The one-dimensional soft-Coulomb model of [Li–H–H–H]³⁺

Three electrons on a continuous line repel by w(r) = 1/√(r² + 0.25), in atomic units. Fixed nuclei of charges 3, 1, 1 and 1 at x = −2.75, −0.75, 1.25 and 2.75 attract each with v(x) = −3/√((x + 2.75)² + 0.25) − 1/√((x + 0.75)² + 0.25) − 1/√((x − 1.25)² + 0.25) − 1/√((x − 2.75)² + 0.25). E is the lowest doublet, and E′ the second doublet. Nuclear repulsion is not included.

Bounds, including those on v, orbital energies and Onsager's cost, are rounded outwards (lower ones down, upper ones up). Gaps and the percentage recovered come from the printed numbers.

Cutting the line at ±8 with Neumann conditions can only lower E, and v ≥ −0.908 outside. With one, two or three electrons out there, their repulsion dropped and the rest bounded as below, the energy is at least −9.099 − 0.908 = −10.007, −5.242 − 2 × 0.908 = −7.058 or −3 × 0.908 = −2.724. So a lower bound for |x| < 8 holds on the whole line, up to −10.007.

At the nuclei, v(−2.75) = −6 − 1/√4.25 − 1/√16.25 − 1/√30.5 = −6.914, v(−0.75) = −3/√4.25 − 2 − 1/√4.25 − 1/√12.5 = −4.223, v(1.25) = −3/√16.25 − 1/√4.25 − 2 − 1/√2.5 = −3.862 and v(2.75) = −3/√30.5 − 1/√12.5 − 1/√2.5 − 2 = −3.459. Inside the cuts, orbitals 1 to 5 have energies of at least −5.242, −3.590, −3.182, −2.687, −2.243. Dropping w gives E ≥ −2 × 5.242 − 3.590 = −14.074.

Onsager: w is positive definite, so the three electrons with countercharges 1.4, 0.5, 0.4 and 0.2 at −2.75, −0.75, 1.25 and 2.75 have energy ≥ 0, self-terms included. In place of their repulsion, v becomes −1.6/√((x + 2.75)² + 0.25) − 0.5/√((x + 0.75)² + 0.25) − 0.6/√((x − 1.25)² + 0.25) − 0.8/√((x − 2.75)² + 0.25), at a cost of ½(3 + 1.4² + 0.5² + 0.4² + 0.2²)w(0) + 0.08w(1.5) + 0.9w(2) + 0.1w(3.5) + 0.56w(4) + 0.28w(5.5) ≤ 6.116. The new levels inside the cuts give E ≥ −2 × 2.647 − 2.004 − 6.116 = −13.414, recovering 30% of w's effect (about 2.22).

A preliminary trial state gives E ≤ −11.84. Bazley's inequality w ≥ P[P(w + c)⁻¹P]⁻¹P − c holds for any projection P and shift c > 0. If P keeps the orbital products with energy under the cutoff −11.84 + 3c, all others stay at or above −11.84, and a finite matrix gives the bound. Projected singly, the pairs in the orbitals (1,1,2), even or odd under exchange, would trade means for harmonic means:
pair | number | ⟨w⟩ | 1/⟨1/(w + 0.1)⟩ − 0.1
(1,1) even | 1 | 1.439 | 1.285
(1,2) odd | 1.5 | 0.679 − 0.082 ≈ 0.597 | 0.501
(1,2) even | 0.5 | 0.679 + 0.082 ≈ 0.761 | 0.560
First order is about −14.074 + 1.439 + 1.5 × 0.597 + 0.5 × 0.761 ≈ −11.359. The cutoff −11.54 keeps ten doublets and gives −11.953. The best trial state's main configurations in the first eight orbitals have these uncertified weights.
orbitals | energy | in that matrix's lowest state | in the best trial state
(1,1,3) | −2 × 5.242 − 3.182 = −13.666 | 0.6053 | 0.6161
(1,1,2) | −2 × 5.242 − 3.590 = −14.074 | 0.3798 | 0.3528
(1,1,4) | −2 × 5.242 − 2.687 = −13.171 | 0.0120 | 0.0141
(1,2,3) | −5.242 − 3.590 − 3.182 = −12.014 | 0.0024 | 0.0036
(1,2,4) | −5.242 − 3.590 − 2.687 = −11.519 | left out | 0.0025
(1,3,5) | −5.242 − 3.182 − 2.243 = −10.667 | left out | 0.0016
(2,2,3) | −2 × 3.590 − 3.182 = −10.362 | left out | 0.0012
all others | – | 0.0005 | 0.0081

Rayleigh–Ritz with walls at ±8 gives upper bounds, and gaps are relative to w's effect, 2.22.
c | cutoff | Neumann states | lower | upper | gap | time
0.1 | −11.54 | 10 | −11.96 | −11.81 | 6.8% | 30 ms
0.5 | −10.34 | 27 | −11.906 | −11.832 | 3.3% | 30 ms
1 | −8.84 | 71 | −11.879 | −11.844 | 1.6% | 40 ms
2 | −5.84 | 316 | −11.8619 | −11.8520 | 0.45% | 90 ms
3 | −2.84 | 846 | −11.8579 | −11.8537 | 0.19% | 0.41 s
So −11.8579 ≤ E ≤ −11.8537. The trial state has ⟨Σw⟩ ≈ 1.90 and largest natural occupations 1.991, 0.999, 0.008, 0.001, with 1.88, 0.26, 0.60 and 0.26 electrons nearest to x = −2.75, −0.75, 1.25 and 2.75.

The same method encloses the other state.
state | bound without w (inside the cuts) | main orbitals and weight | lower | upper | minus E
second doublet | −13.666 | (1,1,2), 47% | −11.4052 | −11.4007 | [0.4485, 0.4572]

Moving the four nuclei gives:
spacings | nuclear repulsion | that plus E | E′ − E
1, 1, 0.5 | 8.2563 | [−6.7445, −6.7403] | [1.0764, 1.0842]
1.5, 1.5, 1 | 5.5471 | [−7.5073, −7.5034] | [0.7635, 0.7794]
2, 2, 1.5 | 4.14301 | [−7.7149, −7.7106] | [0.4485, 0.4572]
2.5, 2.5, 2 | 3.2994 | [−7.797, −7.786] | [0.268, 0.291]
3.5, 3.5, 3 | 2.3407 | [−7.874, −7.862] | [0.097, 0.129]
The total falls at each step outwards.